# Decoupling the two spins with squares of Cholesky vectors: one C–N π bond and two lone pairs of the molecule C=NON=C with its O–N4–C5–H8 dihedral at 0°

The molecule C₂H₄N₂O (SMILES C=NON=C, with its heavy atoms numbered from the left), with its O–N4–C5–H8 dihedral at 0°. Bond lengths in Å: N4–C5 1.25. We keep 6 electrons in 4 localized RHF/6-31G orbitals, and freeze the other 32. Filled in the mean field: 1 = p(O), 2 = sp(N4), 3 = π(N4–C5). Empty: 4 = π*(N4–C5). The exchange integrals (pq|pq) listed below are rounded up, to keep the repulsion positive.

H = Σ h_pq E_pq + ½ Σ (pq|rs) (E_pq E_rs − δ_qr E_ps), where E_pq = a†_p↑ a_q↑ + a†_p↓ a_q↓. It is defined by these rounded integrals, in millihartree, with h_pq = h_qp and (pq|rs) = (qp|rs) = (rs|pq). Any others are zero.
h11 = −2508, h22 = −2942, h33 = −2489, h44 = −2130, h13 = −141, h14 = 2, h34 = −466
(11|11) = 752, (11|22) = 310, (11|33) = 285, (11|44) = 290, (22|22) = 782, (22|33) = 485, (22|44) = 481, (33|33) = 504, (33|44) = 505, (44|44) = 532
(12|12) = 1, (13|13) = 5, (14|14) = 19, (23|23) = 42, (24|24) = 45, (34|34) = 160
(11|13) = 7, (11|14) = −77, (11|34) = 56, (22|13) = 23, (22|14) = 21, (22|34) = 173, (33|13) = 7, (33|14) = 30, (33|34) = 49, (44|13) = 3, (44|14) = 32, (44|34) = 22
(12|23) = 5, (12|24) = 5, (13|34) = 22, (14|34) = −6, (23|24) = 41

Proved bounds are rounded outwards, and the gaps between them come from the printed numbers. Means, estimates and other approximate numbers below are rounded one at a time, so a list of them can miss its exact total in the last digit, and one that shows as zero may just be small. The bounds and gains that are used to compare choices come from unrounded coefficients, so a proof with rounded ones can differ from them. Choices that are combined are tuned again together, so their gains do not simply add.

The aim is to bound the lowest energy E of 6 electrons from below. Every level has a state with three electrons of each spin. One spin then has 4 states, against 16 for both together. So the plan is to pay for the repulsion between opposite spins with squares, and to solve what is left for each spin exactly.

## A trial state

H is small enough to diagonalize numerically, so we use the ground state and its energy to choose a short trial state, allowing up to seven configurations and 26 determinants in all. For an upper bound, mix these configurations, where |↑2↓2⟩ means a†_1↑ a†_2↑ a†_2↓ a†_3↓ a†_4↑ a†_4↓ acting on the vacuum, and so on:
φ1 = |2220⟩
φ2 = |2202⟩
φ3 = |↑2↓2⟩ − |↓2↑2⟩
φ4 = |2022⟩
The determinant |2220⟩ has the energy −2·2508 − 2·2942 − 2·2489 + 752 + 782 + 504 + 4·310 + 4·285 + 4·485 − 2·1 − 2·5 − 2·42 = −9616. By the Slater–Condon rules, the lower triangle of ⟨φi|H + 9616|φj⟩ is
φ1: 0
φ2: 160, 716
φ3: 12, −162, 1742
φ4: 45, 42, −10, 1102
Take ψ = 50 φ1 − 11 φ2 − φ3 − 2 φ4. Then ⟨ψ|H + 9616|ψ⟩ = −95170 and ⟨ψ|ψ⟩ = 2627, so E ≤ −9616 − 95170/2627 ≤ −9652.2.

## The repulsion between the spins

For one spin, let δn1 be the occupation of orbital 1 less its value in φ1, let T12 = a†_1 a_2 + a†_2 a_1, and so on, and let X_pq be δn_p for p = q and T_pq for p < q. Then
H = −4198 + H↑ + H↓ + C, with C = Σ (pq|rs) X_pq↑ X_rs↓.
Here H↑ has all the terms that act only on up electrons, along with the mean field of the down electrons in φ1, and likewise H↓. Eliminate δn4, since the δn add up to zero, and factorize C by Cholesky's method, each time taking the largest remaining diagonal element among the T that excite φ1. With the vectors rounded, and their weights lowered to keep the rest positive,
C = 158 L1↑ L1↓ + 44 L2↑ L2↓ + 18 L3↑ L3↓ + C′
L1 = T34 + 0.21 δn1 + 0.94 δn2 + 0.17 δn3 + 0.14 T13 − 0.04 T14
L2 = T24 + 0.11 T12 + 0.91 T23
L3 = T14 − 5.74 δn1 − 0.27 δn2 − 0.05 δn3 + 0.05 T13 + 0.02 T34
Exact elimination shows that the matrix of C′ is positive too, so C′ is a sum of more such terms.

## The plain squares

The square (L↑ + L↓)² shows that L↑ L↓ ≥ −½ L↑² − ½ L↓². Using this for every term cancels the repulsion within each spin too, and leaves each spin the one-electron operator
F = −2821 − 202.5 δn1 − 223 δn2 − 296.5 δn3 + 44 δn4 − 73.5 T13 − 41 T14 + 34 T34
Its lowest eigenvalue, rounded down and checked in exact arithmetic, gives Onsager's bound, E ≥ −4198 − 2·2833.8 = −9865.6, which is about 213.4 below the upper bound. In φ1, each T_ia from a filled to an empty orbital has ⟨T_ia²⟩ = 1, so these squares have the mean Σ (ia|ia) = 19 + 45 + 160 = 224.

## Squares that nearly vanish

Let A be the anti-Hermitian partner of L, with a†_i a_a − a†_a a_i in place of each such T_ia, and no other terms. Then L + A annihilates φ1. For any w > 0 and any y,
w |L↑ + y A↑ + L↓/4w|² = ½ L↑ L↓ + w |L↑ + y A↑|² + L↓²/16w,
where |B|² = B†B, and the same square with the spins exchanged pays for the other half. The plain square has w = ¼ and y = 0. With y near 1, a larger w lowers φ1 less, but lowers the state that L excites more. Suppose that L has the weight K, and that the state excited by its first T lies Δ above φ1 in F. If nothing else mattered, the best values would be w = √(Δ² + K²)/4K and y = Δ/√(Δ² + K²), and would raise the bound by K + Δ − √(Δ² + K²).

That estimate takes each vector alone, and ignores all other states and terms. The last column is what each really adds to those above it, with every w and y tuned (computed, not proved).

| vector | K | Δ | estimated w | estimated gain | computed gain |
| --- | --- | --- | --- | --- | --- |
| L1 | 158 | 340.5 | 0.6 | 123.1 | 80.5 |
| L2 | 44 | 267 | 1.5 | 40.4 | 48.6 |
| L3 | 18 | 246.5 | 3.4 | 17.3 | 52.1 |

Treat L1, L2 and L3, and keep the plain squares for the rest. Each spin is then left with the matrix F − Σ K (w |L + y A|² + L²/16w − ½ L²). Rounding can spoil the best w and y, so for a proof we tune them three times, with different safety margins, and keep the best rounded set.
Tuning gives (w, y) = (0.44, 0.84) for L1, (w, y) = (0.88, 1.13) for L2 and (w, y) = (0.39, 1.48) for L3. With one spin's occupations written in a row, the diagonal elements of its matrix are then about
1110: −2743, 1101: −2676, 1011: −2739, 0111: −2643
Its lowest eigenvector has a weight of about 0.99 on the mean field, and its lowest eigenvalue is at least −2743.7. So E ≥ −4198 − 2·2743.7 = −9685.4.

The lower bound is at most 33.2 below the upper bound. Evaluating each nonnegative part in ψ shows where that slack lies.

| part | slack |
| --- | --- |
| the squares for L1 | 4.6 |
| the squares for L2 | 8.2 |
| the squares for L3 | 8.9 |
| the plain squares for the rest of C | 5.8 |
| each spin's matrix, above its lowest eigenvalue | 5.6 |
| rounding of the total and of the rows above | 0.1 |

## Recentring

Each spin can now move away from the mean field without paying for the repulsion between the two spins' displacements. To make it pay, measure each X from a new centre x. Then
C = Σ (pq|rs) [(X↑ − x)_pq (X↓ − x)_rs + x_pq (X↑ + X↓ − x)_rs].
Treat the first term as before, with the same A, and give each spin its own linear term and half of the constant. The best centres are the means of the X in the lowest state, or mixture of states, that results.

In the present eigenvector, the largest means are about 0.01 for δn4, 0.02 for T14 and −0.15 for T34. A numerical search leads to the centres −0.02 for δn1, −0.07 for δn3, 0.09 for δn4, 0.08 for T13, 0.04 for T14 and −0.02 for T34.
Tuning gives (w, y) = (0.47, 0.85) for L1, (w, y) = (1, 1.01) for L2 and (w, y) = (0.39, 1.12) for L3. With one spin's occupations written in a row, the diagonal elements of its matrix are then about
1110: −2740, 1101: −2693, 1011: −2737, 0111: −2590
Its lowest eigenvector has a weight of about 1.00 on the mean field, and its lowest eigenvalue is at least −2740.2. So E ≥ −4198 − 2·2740.2 = −9678.4.

The lower bound is at most 26.2 below the upper bound. Evaluating each nonnegative part in ψ shows where that slack lies.

| part | slack |
| --- | --- |
| the squares for L1 | 3.4 |
| the squares for L2 | 6.7 |
| the squares for L3 | 7.0 |
| the plain squares for the rest of C | 5.8 |
| each spin's matrix, above its lowest eigenvalue | 3.3 |

## Result

So −9678.4 ≤ E ≤ −9652.2 is proved for this Hamiltonian. The window is 26.2 millihartree wide, against the 36.2 by which the upper bound lies below the mean-field determinant. Diagonalizing in floating point gives E ≈ −9652.8, which isn't part of the proof.

# The same method for one C–N π bond and two lone pairs of the molecule C=NON=C with its O–N4–C5–H8 dihedral at 45°

The molecule C₂H₄N₂O (SMILES C=NON=C, with its heavy atoms numbered from the left), turned about its N4–C5 bond so that the dihedral O–N4–C5–H8 is 45° (from 0°). Bond lengths in Å: N4–C5 1.25. We keep 6 electrons in 4 localized RHF/6-31G orbitals, and freeze the other 32. Filled in the mean field: 1 = p(O), 2 = sp(N4), 3 = π(N4–C5). Empty: 4 = π*(N4–C5). The exchange integrals (pq|pq) listed below are rounded up, to keep the repulsion positive.

H = Σ h_pq E_pq + ½ Σ (pq|rs) (E_pq E_rs − δ_qr E_ps), where E_pq = a†_p↑ a_q↑ + a†_p↓ a_q↓. It is defined by these rounded integrals, in millihartree, with h_pq = h_qp and (pq|rs) = (qp|rs) = (rs|pq). Any others are zero.
h11 = −2519, h22 = −2934, h33 = −2488, h44 = −2128, h12 = −42, h13 = −140, h14 = 3, h23 = 17, h24 = −17, h34 = −459
(11|11) = 753, (11|22) = 312, (11|33) = 287, (11|44) = 290, (22|22) = 781, (22|33) = 487, (22|44) = 476, (33|33) = 505, (33|44) = 504, (44|44) = 530
(12|12) = 2, (13|13) = 5, (14|14) = 18, (23|23) = 41, (24|24) = 42, (34|34) = 159
(11|12) = −1, (11|13) = 8, (11|14) = −77, (11|23) = 6, (11|24) = 9, (11|34) = 53, (22|12) = 2, (22|13) = 23, (22|14) = 21, (22|23) = 3, (22|34) = 170, (33|12) = 2, (33|13) = 8, (33|14) = 29, (33|23) = −3, (33|24) = −1, (33|34) = 52, (44|12) = 2, (44|13) = 3, (44|14) = 32, (44|23) = −2, (44|24) = −1, (44|34) = 18
(12|13) = 1, (12|14) = 1, (12|23) = 5, (12|24) = 5, (12|34) = 1, (13|23) = 1, (13|24) = 1, (13|34) = 22, (14|34) = −6, (23|24) = 39, (23|34) = −3, (24|34) = −6

The aim is to bound the lowest energy E of 6 electrons from below. Every level has a state with three electrons of each spin. One spin then has 4 states, against 16 for both together.

## A trial state

H is small enough to diagonalize numerically, so we use the ground state and its energy to choose a short trial state, allowing up to seven configurations and 26 determinants in all. For an upper bound, mix these configurations, where |↑2↓2⟩ means a†_1↑ a†_2↑ a†_2↓ a†_3↓ a†_4↑ a†_4↓ acting on the vacuum, and so on:
φ1 = |2220⟩
φ2 = |2202⟩
φ3 = |↑2↓2⟩ − |↓2↑2⟩
φ4 = |2022⟩
The determinant |2220⟩ has the energy −2·2519 − 2·2934 − 2·2488 + 753 + 781 + 505 + 4·312 + 4·287 + 4·487 − 2·2 − 2·5 − 2·41 = −9595. By the Slater–Condon rules, the lower triangle of ⟨φi|H + 9595|φj⟩ is
φ1: 0
φ2: 159, 685
φ3: 12, −158, 1706
φ4: 42, 41, −10, 1073
Take ψ = 100 φ1 − 22 φ2 − 3 φ3 − 3 φ4. Then ⟨ψ|H + 9595|ψ⟩ = −391073 and ⟨ψ|ψ⟩ = 10511, so E ≤ −9595 − 391073/10511 ≤ −9632.2.

## The repulsion between the spins

For one spin, let δn1 be the occupation of orbital 1 less its value in φ1, let T12 = a†_1 a_2 + a†_2 a_1, and so on, and let X_pq be δn_p for p = q and T_pq for p < q. Then
H = −4211 + H↑ + H↓ + C, with C = Σ (pq|rs) X_pq↑ X_rs↓.
Eliminate δn4, since the δn add up to zero, and factorize C by Cholesky's method, each time taking the largest remaining diagonal element among the T that excite φ1. With the vectors rounded, and their weights lowered to keep the rest positive,
C = 157 L1↑ L1↓ + 41 L2↑ L2↓ + 17 L3↑ L3↓ + C′
L1 = T34 + 0.22 δn1 + 0.96 δn2 + 0.21 δn3 + 0.01 T12 + 0.14 T13 − 0.04 T14 − 0.02 T23 − 0.04 T24
L2 = T24 + 0.27 δn1 + 0.17 δn2 + 0.03 δn3 + 0.12 T12 + 0.05 T13 − 0.01 T14 + 0.93 T23 + 0.01 T34
L3 = T14 − 6.06 δn1 − 0.28 δn2 − 0.09 δn3 + 0.06 T12 + 0.05 T13 + 0.01 T23 + 0.01 T24 + 0.02 T34
Exact elimination shows that the matrix of C′ is positive too, so C′ is a sum of more such terms.

## The plain squares

The square (L↑ + L↓)² shows that L↑ L↓ ≥ −½ L↑² − ½ L↓². Using this for every term cancels the repulsion within each spin too, and leaves each spin the one-electron operator
F = −2801.5 − 204 δn1 − 207 δn2 − 285 δn3 + 37.5 δn4 − 37 T12 − 69.5 T13 − 42 T14 + 31.5 T23 + 0.5 T24 + 36.5 T34
Its lowest eigenvalue, rounded down and checked in exact arithmetic, gives Onsager's bound, E ≥ −4211 − 2·2816.3 = −9843.6, which is about 211.4 below the upper bound. In φ1, each T_ia from a filled to an empty orbital has ⟨T_ia²⟩ = 1, so these squares have the mean Σ (ia|ia) = 18 + 42 + 159 = 219.

## Squares that nearly vanish

The last column is what each really adds to those above it, with every w and y tuned (computed, not proved).

| vector | K | Δ | estimated w | estimated gain | computed gain |
| --- | --- | --- | --- | --- | --- |
| L1 | 157 | 322.5 | 0.6 | 120.8 | 74.8 |
| L2 | 41 | 244.5 | 1.5 | 37.6 | 36.6 |
| L3 | 17 | 241.5 | 3.6 | 16.4 | 56.5 |

Treat L1, L2 and L3, and keep the plain squares for the rest.
Tuning gives (w, y) = (0.4, 0.82) for L1, (w, y) = (0.54, 1.12) for L2 and (w, y) = (0.37, 1.65) for L3. With one spin's occupations written in a row, the diagonal elements of its matrix are then about
1110: −2731, 1101: −2639, 1011: −2655, 0111: −2624
Its lowest eigenvector has a weight of about 0.49 on the mean field, and its lowest eigenvalue is at least −2732.6. So E ≥ −4211 − 2·2732.6 = −9676.2.

The lower bound is at most 44.0 below the upper bound.

| part | slack |
| --- | --- |
| the squares for L1 | 7.2 |
| the squares for L2 | 10.1 |
| the squares for L3 | 11.3 |
| the plain squares for the rest of C | 5.1 |
| each spin's matrix, above its lowest eigenvalue | 10.3 |

## Recentring

Each spin can now move away from the mean field without paying for the repulsion between the two spins' displacements. To make it pay, measure each X from a new centre x.

In the present eigenvector, the largest means are about 0.51 for δn4, 0.55 for T14 and −0.68 for T34. A numerical search leads to the centres −0.02 for δn1, −0.02 for δn2, −0.07 for δn3, 0.11 for δn4, 0.04 for T12, 0.08 for T13, 0.04 for T14, −0.07 for T23, 0.04 for T24 and −0.01 for T34.
Tuning gives (w, y) = (0.46, 0.84) for L1, (w, y) = (0.62, 0.97) for L2 and (w, y) = (0.36, 1.13) for L3. With one spin's occupations written in a row, the diagonal elements of its matrix are then about
1110: −2725, 1101: −2670, 1011: −2638, 0111: −2561
Its lowest eigenvector has a weight of about 0.31 on the mean field, and its lowest eigenvalue is at least −2725.6. So E ≥ −4211 − 2·2725.6 = −9662.2.

The lower bound is at most 30.0 below the upper bound.

| part | slack |
| --- | --- |
| the squares for L1 | 4.2 |
| the squares for L2 | 8.6 |
| the squares for L3 | 7.6 |
| the plain squares for the rest of C | 5.4 |
| each spin's matrix, above its lowest eigenvalue | 4.2 |

## Result

So −9662.2 ≤ E ≤ −9632.2 is proved for this Hamiltonian. The window is 30.0 millihartree wide, against the 37.2 by which the upper bound lies below the mean-field determinant. Diagonalizing in floating point gives E ≈ −9632.8, which isn't part of the proof.

# The same method for one C–N π bond and two lone pairs of the molecule C=NON=C with its O–N4–C5–H8 dihedral at 85°

The molecule C₂H₄N₂O (SMILES C=NON=C, with its heavy atoms numbered from the left), turned about its N4–C5 bond so that the dihedral O–N4–C5–H8 is 85° (from 0°). Bond lengths in Å: N4–C5 1.26. We keep 6 electrons in 4 localized RHF/6-31G orbitals, and freeze the other 32. Filled in the mean field: 1 = p(O), 2 = sp(N4), 3 = π(N4–C5). Empty: 4 = π*(N4–C5). The exchange integrals (pq|pq) listed below are rounded up, to keep the repulsion positive.

H = Σ h_pq E_pq + ½ Σ (pq|rs) (E_pq E_rs − δ_qr E_ps), where E_pq = a†_p↑ a_q↑ + a†_p↓ a_q↓. It is defined by these rounded integrals, in millihartree, with h_pq = h_qp and (pq|rs) = (qp|rs) = (rs|pq). Any others are zero.
h11 = −2571, h22 = −2836, h33 = −2616, h44 = −2061, h12 = −95, h13 = −80, h14 = 8, h23 = 68, h24 = 11, h34 = −396
(11|11) = 774, (11|22) = 317, (11|33) = 295, (11|44) = 273, (22|22) = 730, (22|33) = 514, (22|44) = 435, (33|33) = 547, (33|44) = 479, (44|44) = 519
(12|12) = 2, (13|13) = 2, (14|14) = 6, (23|23) = 34, (24|24) = 22, (34|34) = 138
(11|12) = −2, (11|13) = 6, (11|14) = −40, (11|23) = 8, (11|24) = 6, (11|34) = 32, (22|12) = 5, (22|13) = 10, (22|14) = 9, (22|23) = −12, (22|24) = −15, (22|34) = 132, (33|12) = 4, (33|13) = 6, (33|14) = 12, (33|23) = −7, (33|24) = −10, (33|34) = 91, (44|12) = 3, (44|13) = −1, (44|14) = 17, (44|23) = −3, (44|24) = 3, (44|34) = −16
(12|13) = 1, (12|14) = 1, (12|23) = 2, (12|24) = 2, (13|14) = −1, (13|34) = 8, (14|34) = −5, (23|24) = 24, (23|34) = −12, (24|34) = −20

The aim is to bound the lowest energy E of 6 electrons from below. Every level has a state with three electrons of each spin. One spin then has 4 states, against 16 for both together.

## A trial state

H is small enough to diagonalize numerically, so we use the ground state and its energy to choose a short trial state, allowing up to seven configurations and 26 determinants in all. For an upper bound, mix these configurations, where |22↑↓⟩ means a†_1↑ a†_1↓ a†_2↑ a†_2↓ a†_3↑ a†_4↓ acting on the vacuum, and so on:
φ1 = |2220⟩
φ2 = |2202⟩
φ3 = |22↑↓⟩ − |22↓↑⟩
φ4 = |↑2↓2⟩ − |↓2↑2⟩
The determinant |2220⟩ has the energy −2·2571 − 2·2836 − 2·2616 + 774 + 730 + 547 + 4·317 + 4·295 + 4·514 − 2·2 − 2·2 − 2·34 = −9567. By the Slater–Condon rules, the lower triangle of ⟨φi|H + 9567|φj⟩ is
φ1: 0
φ2: 138, 694
φ3: 0, −214, 862
φ4: 10, −106, 6, 1628
Take ψ = 50 φ1 − 10 φ2 − 2 φ3 − φ4. Then ⟨ψ|H + 9567|ψ⟩ = −75180 and ⟨ψ|ψ⟩ = 2610, so E ≤ −9567 − 75180/2610 ≤ −9595.8.

## The repulsion between the spins

For one spin, let δn1 be the occupation of orbital 1 less its value in φ1, let T12 = a†_1 a_2 + a†_2 a_1, and so on, and let X_pq be δn_p for p = q and T_pq for p < q. Then
H = −4303 + H↑ + H↓ + C, with C = Σ (pq|rs) X_pq↑ X_rs↓.
Eliminate δn4, since the δn add up to zero, and factorize C by Cholesky's method, each time taking the largest remaining diagonal element among the T that excite φ1. With the vectors rounded, and their weights lowered to keep the rest positive,
C = 136 L1↑ L1↓ + 19 L2↑ L2↓ + 5 L3↑ L3↓ + C′
L1 = T34 + 0.35 δn1 + 1.07 δn2 + 0.78 δn3 + 0.06 T13 − 0.04 T14 − 0.09 T23 − 0.14 T24
L2 = T24 + 0.5 δn1 + 0.12 δn2 + 0.1 δn3 + 0.1 T12 + 0.06 T13 − 0.04 T14 + 1.15 T23 − 0.05 T34
L3 = T14 − 9.51 δn1 − 0.36 δn2 − 0.12 δn3 + 0.19 T12 − 0.11 T13 + 0.07 T23 + 0.07 T34
Exact elimination shows that the matrix of C′ is positive too, so C′ is a sum of more such terms.

## The plain squares

The square (L↑ + L↓)² shows that L↑ L↓ ≥ −½ L↑² − ½ L↓². Using this for every term cancels the repulsion within each spin too, and leaves each spin the one-electron operator
F = −2715 − 191 δn1 − 108 δn2 − 264.5 δn3 − 29.5 δn4 − 82.5 T12 − 40.5 T13 − 23.5 T14 + 65 T23 − 15.5 T24 + 65 T34
Its lowest eigenvalue, rounded down and checked in exact arithmetic, gives Onsager's bound, E ≥ −4303 − 2·2743.9 = −9790.8, which is about 195.0 below the upper bound. In φ1, each T_ia from a filled to an empty orbital has ⟨T_ia²⟩ = 1, so these squares have the mean Σ (ia|ia) = 6 + 22 + 138 = 166.

## Squares that nearly vanish

The last column is what each really adds to those above it, with every w and y tuned (computed, not proved).

| vector | K | Δ | estimated w | estimated gain | computed gain |
| --- | --- | --- | --- | --- | --- |
| L1 | 136 | 235 | 0.5 | 99.5 | 27.9 |
| L2 | 19 | 78.5 | 1.1 | 16.7 | 0.3 |
| L3 | 5 | 161.5 | 8.1 | 4.9 | 23.2 |

Treat L1 and L3, and keep the plain squares for the rest.
Tuning gives (w, y) = (0.25, 0.27) for L1 and (w, y) = (0.27, 3.03) for L3. With one spin's occupations written in a row, the diagonal elements of its matrix are then about
1110: −2703, 1101: −2501, 1011: −2637, 0111: −2575
Its lowest eigenvector has a weight of about 0.40 on the mean field, and its lowest eigenvalue is at least −2719.2. So E ≥ −4303 − 2·2719.2 = −9741.4.

The lower bound is at most 145.6 below the upper bound.

| part | slack |
| --- | --- |
| the squares for L1 | 66.1 |
| the squares for L3 | 13.2 |
| the plain squares for the rest of C | 25.4 |
| each spin's matrix, above its lowest eigenvalue | 40.9 |

## Recentring

Each spin can now move away from the mean field without paying for the repulsion between the two spins' displacements. To make it pay, measure each X from a new centre x.

In the present eigenvector, the largest means are about 0.60 for δn4, −0.57 for T14 and 0.79 for T24. With every vector treated, and the centres tuned to suit, going back to the plain square would lose about 5.9 for L2 (computed, not proved). So treat L2 too. For that choice, a numerical search leads to the centres −0.04 for δn1, −0.11 for δn2, −0.09 for δn3, 0.24 for δn4, 0.13 for T12, 0.11 for T13, −0.02 for T14, −0.19 for T23, 0.16 for T24 and 0.09 for T34.
Tuning gives (w, y) = (0.41, 0.82) for L1, (w, y) = (0.34, 0.69) for L2 and (w, y) = (0.27, 0.65) for L3. With one spin's occupations written in a row, the diagonal elements of its matrix are then about
1110: −2669, 1101: −2597, 1011: −2580, 0111: −2473
Its lowest eigenvector has a weight of about 0.53 on the mean field, and its lowest eigenvalue is at least −2670. So E ≥ −4303 − 2·2670 = −9643.

The lower bound is at most 47.2 below the upper bound.

| part | slack |
| --- | --- |
| the squares for L1 | 12.9 |
| the squares for L2 | 10.0 |
| the squares for L3 | 4.4 |
| the plain squares for the rest of C | 12.8 |
| each spin's matrix, above its lowest eigenvalue | 7.1 |

## Result

So −9643.0 ≤ E ≤ −9595.8 is proved for this Hamiltonian. The window is 47.2 millihartree wide, against the 28.8 by which the upper bound lies below the mean-field determinant. Diagonalizing in floating point gives E ≈ −9596.3, which isn't part of the proof.